Bosons with frustrated hopping on the triangular lattice at filling 1/3

Each site of the infinite triangular lattice holds any number of bosons, n = b†b. A site has 6 neighbours.
H = Σ_⟨ij⟩ K_ij + Σ u_i, with K_ij = b_i†b_j + h.c. and u = 4n(n − 1).
Bound e, the lowest energy per site at mean density ⟨n⟩ = 1/3.

Bounds and percentage ranges are rounded outwards (lower ends down, upper ends up). Gaps and other percentages come from the printed numbers.

Anderson's bound writes H as a sum of overlapping cluster Hamiltonians h, each at least its lowest level. A chemical potential handles the density: replacing u by v = u + 6n shifts e by 2. Each h conserves N = Σ n, so small N can be diagonalized (levels at or near the minimum are rounded down, to certified floors). For the tail of large N, h is bounded by a sum of one-site floors, since ±K_ij ≤ n_i + n_j.
A bond has h = K₁₂ + (1/6)(v₁ + v₂). On |0, 2⟩, |1, 1⟩, |2, 0⟩ it is [10/3, √2, 0; √2, 2, √2; 0, √2, 10/3]. For N = 0…2 the lowest levels are 0, −0.0001, 0.558. For whole n the floor is (2/3)n² − (2/3)n ≥ 0 on each end, so h ≥ 0 for all N. So e ≥ −2 + 3 × (−0.0001) ≥ −2.001.

Trial states bound e from above. The best Gutzwiller product of one-site states that was found has probabilities P(0), P(1), … ≈ 0.678, 0.311, 0.011, <0.001, … with |⟨b⟩| = 0.54; its phases are optimized over a 3-site cell. From its unrounded amplitudes, on-site energy 0.09 and hopping −0.886 give e ≤ −0.796. Products of clusters of 2 sites, holding 1/6 of the bonds, give −0.799. Those of 3 sites, holding 1/3 of the bonds, give −0.802.

In the table, a cluster's bonds first have equal weights within a class, each with its share of its ends. Then each u, n and bond gets its own weight. The chemical potential is optimized for every entry. Sectors up to the listed N are certified one by one. A star is all the bonds at one site. A star's rim is the bonds among its tips. An asterisk means that the tail's floor is reached, so a higher N could do better. Gaps from the reweighted bounds to −0.802 are relative to T = 0.887, the size of the hopping energy in the cluster product.
clusters | sites | N ≤ | states in the largest sector | e ≥ (equal) | e ≥ (reweighted) | gap | seconds
bonds | 2 | 24 | 25 | −2.001 | −2.001 | 135% | 0.1
pairs of adjacent bonds | 3 | 4 | 15 | −2.001 | −2.001 | 135% | 0.05
triangles | 3 | 4 | 15 | −1.001 | −1.001 | 22% | 0.03
two triangles on one bond | 4 | 7 | 120 | −1.217 | −0.920 | 13% | 0.3
stars | 7 | 8 | 3003 | −1.830* | −1.823* | 115% | 13
stars with their rims | 7 | 8 | 3003 | −1.467* | −1.408* | 68% | 14

Once averaged over the lattice's symmetries, a state has the same ⟨n⟩, ⟨u⟩ and ⟨K⟩ throughout each class, and reweighting exploits that. The optimum of the equally weighted two triangles on one bond has these uncertified averages:
part | averages | its best share of the class's u or K
α: 2 sites of degree 2 | ⟨n⟩ = 0.46, ⟨u⟩ = 0.12 | 0.52
β: 2 sites of degree 3 | ⟨n⟩ = 0.25, ⟨u⟩ = 0.01 | 0.48
4 bonds α–β | ⟨K⟩ = −0.64 | 0.68
1 bond β–β | ⟨K⟩ = 0.43 | 0.32
After reweighting, ⟨u⟩ = 0.03 on sites and ⟨K⟩ = −0.32 on bonds. Leaving the weights of n, of u or of the bonds unoptimized gives −0.938, −0.926 or −1.138. With all weights free, also making equivalent sites agree on every P(n) up to n = 4 adds nothing visible. At the reweighted optimum (−0.920) the 4-site cluster has N = 1 and 2 with weights 0.67 and 0.33, and P(n) ≈ 0.671, 0.325, 0.004, <0.001, … on a site of degree 3, against 0.677, 0.313, 0.010, <0.001, … in the cluster product. Thus −0.920 ≤ e ≤ −0.802, and the Gutzwiller bound is too high by 0.67% to 14% of T.

With the hopping scaled by s, using reweighted two triangles on one bond:
s | e ≥ | Gutzwiller e ≤ | its largest |⟨b⟩|
1/4 | −0.223 | −0.176 | 0.50
1/2 | −0.451 | −0.370 | 0.52
3/4 | −0.683 | −0.578 | 0.53
5/4 | −1.160 | −1.021 | 0.55
3/2 | −1.402 | −1.250 | 0.56
2 | −1.891 | −1.720 | 0.56
As e is concave in s, the true hopping energy at s = 1 is at least (−1.891 + 0.802)/1 = −1.089 and at most (−0.802 + 0.223)/0.75 = −0.772.